One electron on the bare nuclei of C₂H₂F₃NO (SMILES O=CNC(F)(F)F)

The 9 nuclei of C₂H₂F₃NO are fixed by this idealized Z-matrix, in bohr and degrees:
O1
C2 O1 2.3
N3 C2 2.55 O1 126
C4 N3 2.65 C2 120 O1 5
F5 C4 2.55 N3 112 C2 65
F6 C4 2.55 N3 108 C2 180
F7 C4 2.55 N3 112 C2 −60
H8 C2 2.1 O1 122 N3 180
H9 N3 1.9 C2 122 O1 170
One nonrelativistic electron in ℝ³ has H = −½Δ − Σ Zᵢ/rᵢ in atomic units. We enclose the deepest levels of this ion, C₂H₂F₃NO⁵⁵⁺.

Bounds are rounded outwards (lower ones down, upper ones up). Percentages come from the printed numbers.

Near a nucleus Z, the other 8 attract by Φ + U₁ + U₂ + …, where the multipole Uₗ has the angular mean square (Mₗrˡ)²/(2l+1), so M₁ is the field. Its 1s level should be near e = −Z²/2 − Φ. Distances are shown rounded, but all sums use them unrounded.
F5: Φ = 8/5.64 + 6/5.47 + 7/4.31 + 6/2.55 + 9/4.04 + 9/4.19 + 1/7.29 + 1/5.46 ≈ 11.184, so e ≈ −51.684. The fields, 0.92 from C4, 0.55 from F6, 0.51 from F7, 0.38 from N3 and 4 more, combine to M₁ = 2.35; M₂ = 0.522 and M₃ = 0.146.
F6: Φ = 8/7.72 + 6/6.61 + 7/4.21 + 6/2.55 + 9/4.04 + 9/4.15 + 1/8.06 + 1/4.37 ≈ 10.707, so e ≈ −51.207. The fields, 0.92 from C4, 0.55 from F5, 0.52 from F7, 0.40 from N3 and 4 more, combine to M₁ = 2.39; M₂ = 0.557 and M₃ = 0.153.
F7: Φ = 8/5.38 + 6/5.39 + 7/4.31 + 6/2.55 + 9/4.19 + 9/4.15 + 1/7.34 + 1/5.82 ≈ 11.199, so e ≈ −51.699. The fields, 0.92 from C4, 0.52 from F6, 0.51 from F5, 0.38 from N3 and 4 more, combine to M₁ = 2.33; M₂ = 0.518 and M₃ = 0.148.

Cutting space into disjoint balls and their exterior, with Neumann conditions, lowers every level. For a nucleus alone in a ball of radius d, the slopes of hydrogen's regular s and p solutions at Zd give floors, in units of Z²: F (d = 1) has its first two levels above −0.501×81 and −0.149×81; O (d = 0.6) has no level under −0.509×64; N (d = 0.7) has no level under −0.508×49; C (d = 0.7) has no level under −0.522×36; H (d = 0.5) has no level under −3.056. In O1's ball the others attract by at most Σ Z/(distance − 0.6) ≈ 6/1.7 + 7/3.72 + 6/4.65 + 9/5.04 + 9/7.12 + 9/4.78 + 1/3.25 + 1/5.40, which rounds up to 12.2. The exterior's potential is harmonic, so it is lowest on some ball's surface. For each ball, here are that attraction, the floors under its first two levels, and the floor under the potential on its surface.
ball | others | first | second | surface
O1 | 12.2 | −44.8 | – | −25.6
C2 | 16.8 | −35.6 | – | −25.4
N3 | 17.3 | −42.2 | – | −27.3
C4 | 22.1 | −40.9 | – | −30.7
F5, F7 | 15.3 | −55.9 | −27.4 | −24.3
F6 | 14.6 | −55.2 | −26.7 | −23.6
H9 (the worst H) | 16.1 | −19.2 | – | −18.1
So at most 3 levels lie under ρ = −44.8, set by O1's first level, and the ground energy is at least −55.9, against −1568 for the united atom. The balls tried give no ρ a full hartree above the 1s levels of C, N and O, so those aren't enclosed.

With that count, Temple's lower bound lies about σ²/(−44.8 − e) under the energy of a trial function with variance σ². A plain 1s has σ² ≈ M₁²/Z² + 9M₂²/2Z⁴ + 45M₃²/Z⁶. The factor 1 + Σ Uₗ(1/(lZ²) + r/((l+1)Z)), over l ≤ L, cancels those multipoles and gains about 9M₁²/4Z⁴ + 15M₂²/2Z⁶ + 525M₃²/8Z⁸.
F5: σ² ≈ 2.35²/81 + 0.522²/1458 + 0.146²/11810 ≈ 0.068, and with every remainder bounded it is at most 0.069, costing 0.069/6.88 = 0.010. Polarizing gains 0.0019 + 3.8×10⁻⁶ + 3.2×10⁻⁸, and leaves σ² ≤ 0.00031, 3.0×10⁻⁵, 2.7×10⁻⁵ for L = 1, 2, 3.
F6: σ² ≈ 2.39²/81 + 0.557²/1458 + 0.153²/11810 ≈ 0.071, and with every remainder bounded it is at most 0.071, costing 0.071/6.41 = 0.011. Polarizing gains 0.0020 + 4.4×10⁻⁶ + 3.6×10⁻⁸, and leaves σ² ≤ 0.00035, 3.2×10⁻⁵, 2.9×10⁻⁵ for L = 1, 2, 3.
F7: σ² ≈ 2.33²/81 + 0.518²/1458 + 0.148²/11810 ≈ 0.067, and with every remainder bounded it is at most 0.068, costing 0.068/6.90 = 0.0099. Polarizing gains 0.0019 + 3.8×10⁻⁶ + 3.3×10⁻⁸, and leaves σ² ≤ 0.00030, 2.9×10⁻⁵, 2.7×10⁻⁵ for L = 1, 2, 3.

Lehmann's method treats the 3 functions together: if (H−λ)(H−ρ) is negative on the span of m of them, m levels lie between λ and ρ. Terms between sites are bounded by Cauchy–Schwarz. This and Ritz's upper bounds take 0.3 s of interval arithmetic. The table has each level's enclosure without polarization, its widths before rounding as L grows, and the best enclosure.
level | near | L=0 | widths at L=1, 2, 3 | best | width/Φ
1 | F7 | [−51.7088, −51.6988] | 4×10⁻⁵, 4×10⁻⁶, 3×10⁻⁶ | [−51.700779, −51.700775] | 4×10⁻⁵%
2 | F5 | [−51.6940, −51.6839] | 4×10⁻⁵, 4×10⁻⁶, 3×10⁻⁶ | [−51.685903, −51.685899] | 4×10⁻⁵%
3 | F6 | [−51.219, −51.207] | 5×10⁻⁵, 4×10⁻⁶, 4×10⁻⁶ | [−51.209166, −51.209161] | 5×10⁻⁵%

The F levels spread over at least 0.491, from F7 up to F6. To more digits F6's e is in [−51.2071918, −51.2071917], so level 3 lies between 0.00196 and 0.00198 below it. The balls' −55.9 was 8.1% too low.